Raising a lower bound with T1 and T2 operators, a few at a time: 7 electrons in 5 orbitals of the aminoxyl radical with the three bonds at N each 16° out of plane

The aminoxyl radical (H₂NO, SMILES N[O]), with the three bonds at N each 16° out of plane. Its heavy atoms lie in the xy plane. Bond lengths in Å: N–O 1.28. We keep 7 electrons in 5 localized ROHF/cc-pVDZ orbitals of the doublet, and freeze the other 10. Filled in the mean field: 1 = σ(N–O), 2 = π(N–O), 3 = pz(O). Half filled: 4 = π*(N–O). Empty: 5 = σ*(N–O).

Let a_p and b_p remove an up and a down electron from orbital p, and E_pq = a_p†a_q + b_p†b_q. Then H = Σ h_pq E_pq + ½ Σ (pq|rs) (E_pq E_rs − δ_qr E_ps) is defined by these rounded integrals, with h_pq = h_qp and (pq|rs) = (qp|rs) = (rs|pq). Any others are set to zero. That can drop small repulsion integrals. With that and the rounding, this H is only a model of the active space. Energies are in millihartree.
h11 = −4868, h22 = −3512, h33 = −3965, h44 = −3735, h55 = −3556, h12 = 118, h14 = 97, h15 = 280, h24 = 350, h25 = −207, h45 = −57
(11|11) = 865, (11|22) = 572, (11|33) = 628, (11|44) = 603, (11|55) = 768, (22|22) = 607, (22|33) = 417, (22|44) = 472, (22|55) = 565, (33|33) = 783, (33|44) = 645, (33|55) = 607, (44|44) = 665, (44|55) = 596, (55|55) = 749
(12|12) = 59, (13|13) = 47, (14|14) = 32, (15|15) = 194, (23|23) = 10, (24|24) = 119, (25|25) = 43, (34|34) = 32, (35|35) = 31, (45|45) = 34
(11|12) = −29, (11|14) = −19, (11|15) = −22, (11|24) = −36, (11|25) = 48, (11|45) = 17, (22|12) = 24, (22|14) = 19, (22|15) = 68, (22|24) = 79, (22|45) = −6, (33|12) = −45, (33|14) = −28, (33|15) = −159, (33|24) = −136, (33|25) = 57, (33|45) = 14, (44|12) = −25, (44|14) = −22, (44|15) = −112, (44|24) = −108, (44|25) = 42, (44|45) = 13, (55|12) = −31, (55|14) = −12, (55|15) = −16, (55|24) = −24, (55|25) = 28, (55|45) = 6
(12|14) = −7, (12|15) = 38, (12|24) = 41, (12|25) = 7, (12|45) = 25, (13|23) = −9, (13|34) = −3, (13|35) = −32, (14|15) = 22, (14|24) = 15, (14|25) = 10, (14|45) = −25, (15|24) = 106, (15|25) = −36, (15|45) = −9, (23|34) = −14, (23|35) = 8, (24|25) = −30, (25|45) = 4

E₀ is the lowest energy of this finite-basis H for 7 electrons with total spin 1/2. ⟨H⟩ is linear in the moments γ_pq = ⟨E_pq⟩ and Γ(pq|rs) = ⟨E_pq E_rs⟩ − δ_qr γ_ps, the spin-free one- and two-electron reduced density matrices (RDMs). As H is real, we can take the state to be real, with γ_pq = γ_qp and Γ(pq|rs) = Γ(rs|pq) = Γ(qp|sr). Minimizing ⟨H⟩ over all values of the moments that meet a chosen set of necessary conditions is a semidefinite program, and gives a lower bound (the variational 2-RDM method, or bootstrap).

Our operators are the excitations E_pq, the triplet excitations M_pq = √6 b_p†a_q, the singlet pairs S_pq = b_q a_p + b_p a_q, the triplet pairs T_pq = √6 a_q a_p, the hole pairs S† and T†, and c_p = √2 a_p and c†. The square roots only clear fractions. Averaging a state over all directions of its spin leaves γ and Γ unchanged, so we always do so, for trial states too. Then γ and Γ determine the averages of our operators' products, through ⟨a_p†a_q⟩ = γ_pq/2, ⟨a_p†b_r†b_s a_q⟩ = [2Γ(pq|rs) + Γ(ps|rq)]/6 and ⟨a_p†a_r†a_s a_q⟩ = [Γ(pq|rs) − Γ(ps|rq)]/6, and the same with a and b exchanged.

The N-representability conditions that we impose are:
- Sum rules, two for the number of electrons and one for the total spin: Σ γ_pp = 7, Σ_r Γ(pq|rr) = 6γ_pq and Σ Γ(pq|qp) = −12.
- The square O†O has ⟨O†O⟩ ≥ 0 for every real combination O of the operators in a chosen basis, so that their moment matrix ⟨A†B⟩ is positive semidefinite. It has a block for each type of operator, and the constant 1 counts as type E. Complete blocks give the P (S, T), Q (S†, T†) and G (E, M) conditions.

For a cubic operator O, the three-body terms cancel in the anticommutator {O†, O} = O†O + OO†, which we take as its square. So ⟨{O†, O}⟩ ≥ 0 is one more condition on the same moments (Erdahl). Cubic operators in the basis get blocks of their own, with entries ⟨{A†, B}⟩. The blocks Ec and Ma hold the products E_pq c_r (spin 1/2) and M_pq a_r (spin 3/2), and if complete they give the T2 condition. Sc and Ta hold S_pq c_r (spin 1/2) and T_pq a_r (spin 3/2), and give T1. Not all are independent, as S_pq c_r + S_qr c_p + S_rp c_q = 0. As in the T2′ condition, block Ec can also take linear operators L′ and L″, through ⟨(O + L′)†(O + L′) + (O + L″)(O + L″)†⟩ ≥ 0. We still write this as ⟨{O†, O}⟩, counting L′ and L″ among O's terms and marking them, as in c1′ and c1″.

This H is small enough to diagonalize, so we do that first. To make a trial state, we take the main kets of the exact lowest state, and optimize and round their amplitudes. This trial state, which we don't normalize, gives an upper bound. In its kets, pq creates the singlet pair a_p†b_q† + a_q†b_p†, pp creates a_p†b_p†, and a lone p creates a_p†.
ψ = 1000|11 22 33 4⟩ − 73|22 33 55 4⟩ + 53|15 33 44 2⟩ + 45|11 33 44 2⟩ − 26|11 33 55 4⟩ − 25|11 33 44 5⟩ − 22|22 33 45 1⟩ − 19|11 22 55 4⟩ − 18|12 33 55 4⟩ − 10|12 33 44 5⟩ + 10|22 33 44 5⟩ − 7|15 22 33 4⟩ − 6|11 44 55 2⟩ − 6|22 33 55 1⟩ + 5|22 33 44 1⟩ + 3|33 44 55 2⟩
Its energy is U ≈ −16707.771, and its correlation energy, counted from its first ket, is 31. The orbitals hold 1.98, 1.99, 2.00, 1.01 and 0.02 electrons. By the gap we mean U minus the lower bound, and by a gain or loss a rise or fall of the lower bound. We also use E₀ to judge our progress and decide when to stop.

We start with every linear and quadratic operator in the basis. The bound is then −16710.085.

At each step we look for single operators or small groups that would rule out the current minimizer, and shortlist them, mainly by cheap estimates that use ψ. We try each candidate by solving again, and keep the one that raises the bound most per operator. Those that we show or work through are picked afterwards: the winner, and a sample that favours large gains and violations. Choices are made before rounding, and ties or very near ties are broken arbitrarily. Gains, losses and computed bounds follow from the rounded gaps, so a very small gain or loss shows as zero. Moments, matrix entries, weights and other diagnostics are each rounded from unrounded values, so they can disagree in the last digits, or show as zero when small. Numbers are computed in floating point unless they are called proved. Proved bounds are rounded outwards, and the windows between them come from the printed numbers, as do percentages. By the minimizer we mean the optimal moments, taken near their analytic centre if they aren't unique.

The dual solution is a certificate: it writes ⟨H⟩ as the bound plus nonnegative terms, such as weighted squares. A term's slack is its value in ψ, so the slacks add up to the gap and show where the bound, or ψ, falls short. In a tight certificate, an operator's square can therefore have a large weight only if the operator nearly annihilates ψ. A certificate's split into squares isn't unique, so squares that we quote in different places can come from different splits. In tables, O combines the new operators, and perhaps some already in the basis, so that its square has a negative average at the minimizer.

Step 1. The gap is 2.314. We try 22 candidates, and show 10.
Slack in each block or other part of the certificate, leaving out any that rounds to zero: E 0.76, M 0.32, S 0.09, S† 0.71, T† 0.43.
Terms with most slack, taking at most one from each block: the square of S14† − 0.52 S24† − 0.46 S25† − 0.3 S15† + … with weight 87 has 0.5; the square of E15 + 0.34 E24 − 0.28 E45 − 0.75 + … with weight 466 has 0.39.
The off-diagonal moments that lower the minimizer's energy most, relative to ψ, are Γ(15|15) = −0.153 (−0.143 in ψ; coefficient 194 in ⟨H⟩, counting every term with this moment), Γ(14|45) = 0.051 (0.026 in ψ; coefficient −50 in ⟨H⟩), Γ(24|33) = −0.0853 (−0.0885 in ψ; coefficient −272 in ⟨H⟩) and Γ(25|33) = −0.008 (−0.002 in ψ; coefficient 114 in ⟨H⟩).
add | O | ⟨{O†, O}⟩ | in ψ | gain
E41c1, E41c5, E42c5, E45c1, E45c5 | E41c5 − 0.7 E45c1 − 0.3 E42c5 + 0.1 E41c1 − 0.1 E45c5 | −0.023 | 0.012 | 0.752
E41c1, E41c5, E45c1, E45c5 | E41c5 − 0.6 E45c1 + 0.1 E41c1 − 0.1 E45c5 | −0.016 | 0.014 | 0.503
E41c5, E45c5 | E41c5 − 0.05 E45c5 | −0.0025 | 0.011 | 0.047
M11a2, M51a5 | M51a5 − 0.3 M11a2 | −0.0038 | 0.0040 | 0.027
M24a5, M42a5, M44a5, M51a5, M52a5 | M51a5 − 0.3 M52a5 − 0.2 M42a5 + 0.05 M44a5 − 0.03 M24a5 | −0.014 | 0.0035 | 0.369
M42a5, M44a5, M51a5 | M51a5 − 0.2 M42a5 + 0.05 M44a5 | −0.0086 | 0.0047 | 0.159
M44a5, M51a5 | M51a5 + 0.04 M44a5 | −0.0065 | 0.0048 | 0.081
M44a5, M51a5, M52a5 | M51a5 − 0.2 M52a5 + 0.04 M44a5 | −0.0083 | 0.0037 | 0.124
M51a5 | M51a5 | −0.0016 | 0.0056 | 0.006
S14c5, S24c5, S45c1, S55c2, S55c4 | S14c5 − 0.6 S45c1 − 0.5 S24c5 − 0.1 S55c2 + 0.06 S55c4 | −0.010 | 0.012 | 0.111
We keep E41c1, E41c5, E42c5, E45c1 and E45c5. The new certificate has E45c5 in the square of E41c5 − 0.88 E45c1 − 0.35 E42c5 − 0.08 E45c5 + …, with weight 48, and its cross terms with E45c5 supply −15 of the coefficient −50 of Γ(14|45) in ⟨H⟩.

Step 2. The gap is 1.562. We try 50 candidates, and show 6.
Slack by part: E 0.44, M 0.09, S 0.08, S† 0.28, T† 0.27, Ec 0.40.
Off the diagonal, the energy is lowered most by Γ(25|33) = −0.012 (−0.002 in ψ; coefficient 114 in ⟨H⟩), Γ(11|25) = −0.012 (−0.002 in ψ; coefficient 96 in ⟨H⟩) and γ45 = 0.006 (−0.001 in ψ; coefficient −114 in ⟨H⟩).
add | O | ⟨{O†, O}⟩ | in ψ | gain
E21c1 | E45c1 − 0.9 E41c5 + 0.4 E21c1 + 0.4 E42c5 − 0.1 E41c1 + 0.1 E45c5 | −0.0018 | 0.0093 | 0.075
E22c5 | E41c5 − 0.9 E45c1 − 0.4 E42c5 + 0.08 E41c1 − 0.08 E45c5 − 0.006 E22c5 | −0.00027 | 0.0084 | 0.008
E25c5 | E45c1 − 0.9 E41c5 + 0.4 E42c5 + 0.1 E45c5 − 0.08 E41c1 − 0.03 E25c5 | −0.0012 | 0.0091 | 0.047
E33c5 | E41c5 − 0.9 E45c1 − 0.4 E42c5 + 0.08 E41c1 − 0.08 E45c5 − 0.006 E33c5 | −0.00020 | 0.0084 | 0.007
E55c1 | E41c5 − 0.9 E45c1 − 0.4 E42c5 + 0.08 E41c1 − 0.08 E45c5 − 0.05 E55c1 | −0.00017 | 0.0083 | 0.007
c1″ | E41c5 − 0.9 E45c1 − 0.4 E42c5 − 0.1 c1″ + 0.08 E41c1 − 0.08 E45c5 | −0.00028 | 0.0084 | 0.012
We keep E21c1, which takes two electrons from σ(N–O) and puts one into π(N–O). Since E21c1 puts an electron into the nearly full π(N–O), and its adjoint puts an electron into the nearly full σ(N–O), both nearly annihilate ψ, and its square averages to only 0.015 there. The new certificate has E21c1 in the square of E41c5 − E45c1 − 0.39 E42c5 − 0.34 E21c1 + …, with weight 41.

Step 3. The gap is 1.487. We try 69 candidates, and show 6.
Terms with most slack: the square of E41c5 − E45c1 − 0.39 E42c5 − 0.34 E21c1 + … with weight 41 has 0.36; the square of E15 + 0.3 E24 − 0.19 E25 − 0.53 + … with weight 609 has 0.35; the square of T15† + 0.09 T14† + 0.04 T12† − 0.03 T25† + … with weight 143 has 0.25.
Gains from some candidates: E11c5 → 0.008; E35c3 → 0.007; E42c1 → 0.030; E51c1 → 0.011; E54c5 and c1′ → 0.014; M44a5, M51a5 and M52a5 → 0.008.
A larger group can help where its members can't. So when progress is slow, we may also add many of a block's operators at once, and repeatedly drop those that the certificate needs least. Of the groups along the way that are small enough for one step (never over 14) and keep over 15% of the gain that the pruning starts with, we take the one that gains most per operator. Blocks that are hardly violated or lack fewer than four operators are left out. A dash means that the operators added gain too little to be worth pruning, or that pruning left no such group. In block Ec the pruning starts from only 64 of the missing operators.
block | lowest eigenvalue if complete | missing operators | gain from all | group left by pruning | its gain | per operator
Ec | −0.011 | 129 | 1.412 | E11c5, E21c5, E25c1, E33c5, E42c1, E51c1, E52c1 | 0.138 | 0.020
Ma | −0.0085 | 50 | 0.668 | M11a5, M12a5, M21a2, M21a4, M21a5, M22a5, M24a5, M41a2, M41a4, M41a5, M42a5, M44a5, M51a5, M52a5 | 0.374 | 0.027
Sc | −0.012 | 50 | 0.163 | S22c1, S24c1, S33c1, S44c1, S55c1, S55c2 | 0.093 | 0.016
We keep E42c1, which takes two electrons from σ(N–O) and π(N–O) and puts one into π*(N–O).

Step 4. The gap is 1.457. We try 70 candidates, and show 4.
Gains from some candidates: E11c5 → 0.008; E15c1 and E44c5 → 0.027; E44c1 and c1′ → 0.025; M11a2, M41a5 and M51a5 → 0.002.
We again add many operators at once and prune them. In block Ec the pruning starts from only 64 of the missing operators.
block | lowest eigenvalue if complete | missing operators | gain from all | group left by pruning | its gain | per operator
Ec | −0.011 | 128 | 1.382 | E11c5, E15c1, E15c5, E21c5, E25c1, E25c5, E33c5, E44c5, E45c2, E51c1, E52c1, E54c4, E55c1, E55c2 | 0.257 | 0.018
Ma | −0.0079 | 50 | 0.641 | M11a5, M12a5, M21a2, M21a4, M21a5, M22a5, M24a5, M41a2, M41a4, M41a5, M42a5, M44a5, M51a5, M52a5 | 0.356 | 0.025
Sc | −0.011 | 50 | 0.149 | S22c1, S24c1, S33c1, S44c1, S55c1, S55c2 | 0.089 | 0.015
We keep M11a5, M12a5, M21a2, M21a4, M21a5, M22a5, M24a5, M41a2, M41a4, M41a5, M42a5, M44a5, M51a5 and M52a5.

Step 5. The gap is 1.101. We try 50 candidates, and show 9.
Slack by part: E 0.37, M 0.04, S 0.07, S† 0.15, T† 0.05, Ec 0.16, Ma 0.26.
Terms with most slack: the square of E15 + 0.28 E24 − 0.2 E25 − 0.56 + … with weight 609 has 0.35; the square of E45c1 − 0.94 E41c5 + 0.36 E42c5 + 0.34 E21c1 + … with weight 21 has 0.16.
(a) The minimizer has Γ(44|55) = 0.034 (0.030 in ψ). For A = M41a5, B = M11a4, C = M42a5 and D = M52a5,
⟨{A†, A}⟩ = 3γ44 − 2Γ(11|44) + Γ(11|55) − Γ(14|41) − Γ(15|51) − 2Γ(44|55) − Γ(45|54) = 0.00252
⟨{A†, B}⟩ = −3Γ(14|54) = −0.00550, ⟨{B†, B}⟩ = 3γ11 − 3Γ(11|11) − Γ(11|44) − 2Γ(14|41) = 0.0253
⟨{A†, C}⟩ = −2Γ(12|44) + Γ(12|55) − Γ(14|42) − Γ(15|52) = 0.00667, ⟨{B†, C}⟩ = 0, ⟨{C†, C}⟩ = 3γ44 − 2Γ(22|44) + Γ(22|55) − Γ(24|42) − Γ(25|52) − 2Γ(44|55) − Γ(45|54) = 0.0381
⟨{A†, D}⟩ = −2Γ(12|54) − Γ(14|52) = 0.0043, ⟨{B†, D}⟩ = 0, ⟨{C†, D}⟩ = 3γ45 − 2Γ(22|45) − Γ(24|52) − 3Γ(45|55) = 0.0006, ⟨{D†, D}⟩ = 3γ55 − Γ(22|55) − 2Γ(25|52) − 3Γ(55|55) = 0.030
So O = A + 0.2B − 0.2C − 0.1D has ⟨{O†, O}⟩ = −0.00035, against 0.0038 in ψ.
Adding M11a4 gains 0.066.
(b) The minimizer has Γ(44|55) = 0.034 (0.030 in ψ) and Γ(14|54) = 0.0018 (0.0001 in ψ; coefficient −50 in ⟨H⟩). For A = M41a5, B = M54a5 and C = M42a5,
⟨{A†, A}⟩ = 3γ44 − 2Γ(11|44) + Γ(11|55) − Γ(14|41) − Γ(15|51) − 2Γ(44|55) − Γ(45|54) = 0.00252
⟨{A†, B}⟩ = −3Γ(14|54) = −0.00550, ⟨{B†, B}⟩ = 3γ55 − Γ(44|55) − 2Γ(45|54) − 3Γ(55|55) = 0.0216
⟨{A†, C}⟩ = −2Γ(12|44) + Γ(12|55) − Γ(14|42) − Γ(15|52) = 0.0067, ⟨{B†, C}⟩ = −3Γ(24|54) = 0.0037, ⟨{C†, C}⟩ = 3γ44 − 2Γ(22|44) + Γ(22|55) − Γ(24|42) − Γ(25|52) − 2Γ(44|55) − Γ(45|54) = 0.038
So O = A + 0.3B − 0.2C has ⟨{O†, O}⟩ = −0.00044, against 0.0053 in ψ.
Adding M54a5 gains 0.044.
Gains from other candidates: E54c5 → 0.018; c5′ → 0.005; M11a2 → 0.029; M11a2 and M11a4 → 0.091; M14a5 → 0.051; M51a2 → 0.049; M51a4 → 0.017.
We keep M11a4, which takes two electrons from σ(N–O) and π*(N–O) and puts one into σ(N–O).

Step 6. The gap is 1.035. We try 51 candidates, and show 4.
Gains from some candidates: E22c1 and E44c1 → 0.019; M22a4 → 0.017; M51a2 → 0.043; S22c1, S33c1 and S55c1 → 0.029.
We again add many operators at once and prune them. In block Ec the pruning starts from only 64 of the missing operators.
block | lowest eigenvalue if complete | missing operators | gain from all | group left by pruning | its gain | per operator
Ec | −0.0061 | 128 | 0.960 | E11c5, E15c1, E15c5, E25c1, E25c5, E33c5, E44c5, E45c2, E51c1, E52c1, E53c3, E55c1, E55c2 | 0.141 | 0.011
Ma | −0.0016 | 35 | 0.219 | M14a5, M22a4, M42a4, M54a5 | 0.118 | 0.030
Sc | −0.0075 | 50 | 0.340 | S11c2, S22c1, S33c1, S44c1, S55c1, S55c2 | 0.186 | 0.031
We keep M51a2, which takes two electrons from σ(N–O) and π(N–O) and puts one into σ*(N–O).

Step 7. The gap is 0.992. We try 52 candidates, and show 3.
add | O | ⟨{O†, O}⟩ | in ψ | gain
M11a2 | M41a5 − 0.3 M11a2 + 0.3 M11a4 + 0.2 M12a5 − 0.13 M42a5 | −0.00039 | 0.0035 | 0.027
S22c1, S33c1, S44c5, S55c1, S55c2 | S55c1 + 0.2 S44c5 − 0.2 S55c2 + 0.03 S22c1 + 0.03 S33c1 | −0.0047 | 0.0031 | 0.150
S22c1, S33c1, S55c1, S55c2 | S55c1 − 0.2 S55c2 + 0.03 S22c1 + 0.03 S33c1 | −0.0035 | 0.0021 | 0.106
We keep S22c1, S33c1, S44c5, S55c1 and S55c2.

Step 8. The gap is 0.842. We try 50 candidates, and show 7.
For A = M32a3,
⟨{A†, A}⟩ = 3γ33 − Γ(22|33) − 2Γ(23|32) − 3Γ(33|33) = −0.00057
So O = A has ⟨{O†, O}⟩ = −0.00057, against 0 in ψ.
Adding M32a3 gains 0.002.
Other candidates:
add | O | ⟨{O†, O}⟩ | in ψ | gain
M33a5 | M33a5 + 0.1 M22a5 + 0.06 M11a5 + 0.03 M21a4 + 0.005 M41a2 − 0.004 M24a5 | −0.000030 | 0.000062 | 0.002
S12c4 | S55c1 − 0.22 S55c2 + 0.14 S44c5 + 0.024 S22c1 + 0.024 S33c1 − 0.02 S12c4 | −0.00030 | 0.0012 | 0.012
S24c1 | S55c1 + 0.4 S44c5 − 0.2 S55c2 + 0.05 S24c1 + 0.03 S22c1 + 0.02 S33c1 | −0.0015 | 0.0015 | 0.017
S24c1, S44c1 | S55c1 + 0.3 S44c1 − 0.2 S55c2 + 0.03 S22c1 + 0.03 S24c1 + 0.02 S33c1 | −0.0022 | 0.0040 | 0.064
S24c1, S44c1, S45c2 | S55c1 + 0.35 S44c1 + 0.2 S45c2 + 0.04 S24c1 + 0.03 S22c1 + 0.024 S33c1 | −0.00088 | 0.0067 | 0.066
S44c1 | S55c1 + 0.2 S44c1 − 0.2 S55c2 + 0.024 S33c1 + 0.02 S22c1 | −0.0011 | 0.0027 | 0.022
We keep S24c1 and S44c1.

Step 9. The gap is 0.778. We try 69 candidates, and show 14.
Terms with most slack: the square of E15 + 0.28 E24 − 0.2 E25 − 0.67 + … with weight 612 has 0.35; the square of E45c1 − 0.89 E41c5 + 0.35 E21c1 + 0.35 E42c5 + … with weight 14 has 0.09; the square of M51a5 − 0.33 M52a5 + 0.32 M22a5 + 0.24 M21a4 + … with weight 91 has 0.08.
(a) The minimizer has γ55 = 0.0237 (0.0222 in ψ). For A = S55c1, B = S22c1, C = S33c1 and D = S11c2,
⟨{A†, A}⟩ = 8 − 4γ11 − 8γ55 + 4Γ(11|55) + 4Γ(55|55) = 0.01308
⟨{A†, B}⟩ = 4Γ(25|25) = −0.2238, ⟨{B†, B}⟩ = 8 − 4γ11 − 8γ22 + 4Γ(11|22) + 4Γ(22|22) = 7.86
⟨{A†, C}⟩ = 4Γ(35|35) = −0.1872, ⟨{B†, C}⟩ = 4Γ(23|23) = 0.00, ⟨{C†, C}⟩ = 8 − 4γ11 − 8γ33 + 4Γ(11|33) + 4Γ(33|33) = 7.92
⟨{A†, D}⟩ = −4Γ(15|25) = −0.1443, ⟨{B†, D}⟩ = 4γ12 − 4Γ(11|12) − 4Γ(12|22) = 0.00, ⟨{C†, D}⟩ = −4Γ(13|23) = 0.00, ⟨{D†, D}⟩ = 8 − 8γ11 − 4γ22 + 4Γ(11|11) + 4Γ(11|22) = 7.87
So O = A + 0.03B + 0.024C + 0.02D has ⟨{O†, O}⟩ = −0.00032, against 0.00083 in ψ.
Adding S11c2 gains 0.022.
(b) For A = M32a3,
⟨{A†, A}⟩ = 3γ33 − Γ(22|33) − 2Γ(23|32) − 3Γ(33|33) = −0.0007
So O = A has ⟨{O†, O}⟩ = −0.00070, against 0 in ψ.
Adding M32a3 gains 0.002.
Gains from other candidates: E22c1, E44c1 and c5′ → 0.018; E22c5 → 0.005; E24c1 → 0.002; E55c5 → 0.003; M14a5 → 0.019; M14a5 and M42a4 → 0.034; M14a5, M42a4 and M52a4 → 0.043; M14a5, M42a4 and M54a5 → 0.048; S11c4 and S15c2 → 0.020; S11c4, S15c2 and S33c2 → 0.037; S45c1 → 0.002; S45c2 → 0.002.
We keep S11c2, which takes three electrons from σ(N–O) and π(N–O).

Step 10. The gap is 0.756. We try 69 candidates, and show 5.
For A = M32a3,
⟨{A†, A}⟩ = 3γ33 − Γ(22|33) − 2Γ(23|32) − 3Γ(33|33) = −0.0008
So O = A has ⟨{O†, O}⟩ = −0.00080, against 0 in ψ.
Adding M32a3 gains 0.003.
Other candidates:
add | O | ⟨{O†, O}⟩ | in ψ | gain
M11a2, M12a4, M14a5, M42a4, M54a5 | (no short one found with round coefficients and a sizeable violation) | – | – | 0.089
S11c4 | S55c1 − 0.1 S55c2 + 0.027 S22c1 + 0.023 S33c1 + 0.01 S11c2 + 0.01 S11c4 | −0.00014 | 0.00052 | 0.014
S11c4, S33c5 | S55c1 + 0.04 S33c5 + 0.03 S22c1 + 0.023 S33c1 + 0.018 S11c2 + 0.01 S11c4 | −0.00017 | 0.00059 | 0.024
S14c2, S33c2, S55c4 | S55c2 + 0.07 S11c2 − 0.04 S55c4 + 0.023 S33c2 − 0.02 S14c2 + 0.018 S22c1 | −0.0011 | 0.00079 | 0.016
We keep M11a2, M12a4, M14a5, M42a4 and M54a5.

Steps 11 to 15, showing only what we keep:
step | gap | add | O | ⟨{O†, O}⟩ | in ψ | gain
11 | 0.667 | M51a4 | (no short one found with round coefficients and a sizeable violation) | – | – | 0.024
12 | 0.643 | M22a4 | (no short one found with round coefficients and a sizeable violation) | – | – | 0.022
13 | 0.621 | S11c4 | S55c1 − 0.1 S55c2 + 0.026 S22c1 + 0.023 S33c1 + 0.01 S11c2 + 0.01 S11c4 | −0.00011 | 0.00048 | 0.012
14 | 0.609 | M33a5 | M33a5 + 0.1 M41a5 + 0.05 M22a5 − 0.03 M21a2 + 0.005 M41a2 | −0.000049 | 0.000074 | 0.010
15 | 0.599 | S33c5 | (no short one found with round coefficients and a sizeable violation) | – | – | 0.010

At steps 9, 13 and 15 we also tried adding many operators at once and pruning them, but got no better small group. With 41 operators added, the bound is −16708.360 and the gap is 0.589. We stop here, after trying two more steps and undoing them, because they gain little per operator. The first one's best candidate, S33c2, would gain only 0.005. Adding many operators at once and pruning them gives no better small group.

Gains from completing one block: Ec → 0.514; Ma → 0.013; Sc → 0.040; Ta → 0.000.
Completing every cubic block would leave a gap of 0.075.

A cheaper search takes the candidate with the highest score per operator at each step, without trying the others. Let −v be the lowest eigenvalue that the candidate's block would have at the minimizer, and s the average in ψ of that eigenvector's square. To offset the factors √6, we divide the violations in blocks Ma and Ta by 1.5 before comparing them. From the same start, each score picks up to 21 operators, and stops sooner if it finds no candidate that fits. These are its picks, and the gap after each:
By the violation v: E41c1, E41c5, E45c1 and E45c5 → 1.811; E42c5 → 1.562; E21c1 → 1.487; E42c1 → 1.457; M21a2, M41a5, M51a5 and M52a5 → 1.451; M44a5 → 1.435; M21a5 and M42a5 → 1.425; M51a2 → 1.401; M22a5 → 1.351; M11a5 and M41a4 → 1.244; M24a5 → 1.174; M21a4 → 1.136; M54a5 → 1.098.
By the relative violation v/(v + s): M44a5 and M51a5 → 2.233; M41a5 → 2.189; M11a2 → 2.132; M42a5 → 2.015; M21a5 → 1.933; M22a5 → 1.855; M51a2 → 1.740; M12a5 → 1.716; M42a4 → 1.665; M14a5 → 1.641; M22a4 → 1.559; M11a5 and M41a4 → 1.404; M21a4 → 1.361; M32a3 → 1.356; M41a2 → 1.316; M21a2 → 1.211; M52a5 → 1.143; M24a5 → 1.015; M33a4 → 1.005.
By their product v²/(v + s): E41c1, E41c5, E45c1 and E45c5 → 1.811; E42c5 → 1.562; E21c1 → 1.487; M21a2, M41a5, M51a5 and M52a5 → 1.480; M44a5 → 1.462; M12a5, M21a5 and M51a2 → 1.432; M22a5 → 1.398; M11a5, M24a5, M41a4 and M42a5 → 1.171; M21a4 → 1.128; M41a2 → 1.065.
The search above, which also tried larger groups, and added many operators at once and pruned them, left 1.101 after 21 operators.

The sum-of-squares certificate for the conditions that we chose, rounded to rational numbers and verified in exact arithmetic, proves E₀ ≥ −16708.361. These are some of its main squares:
weight | operator | slack
629 | E15 + 0.22 E24 − 0.2 E25 − 0.67 + … | 0.31
81 | M51a5 − 0.36 M52a5 + 0.31 M33a5 + 0.26 M21a4 + … | 0.03
81 | S55c1 − 0.11 S55c2 + 0.06 S44c5 + 0.04 S44c1 + … | 0.04
47 | M12a5 + 0.58 M11a4 − 0.49 M54a5 − 0.49 M11a2 + … | 0.03
30 | M11a5 + 0.38 M21a2 − 0.26 M42a5 + 0.15 M11a2 + … | 0.01
19 | M21a5 − 0.86 M41a5 + 0.31 M52a5 + 0.27 M11a4 + … | 0.01
Since M21a5 puts an electron into the nearly full π(N–O), and its adjoint puts an electron into the nearly full σ(N–O), both nearly annihilate ψ, and its square averages to only 0.0077 there.

With the trial state, we have proved −16708.361 ≤ E₀ ≤ −16707.771, a window of 0.590, or 1.9% of ψ's correlation energy. Our earlier diagonalization gave E₀ ≈ −16707.800, so the lower bound is off by 0.561 and the upper by 0.029.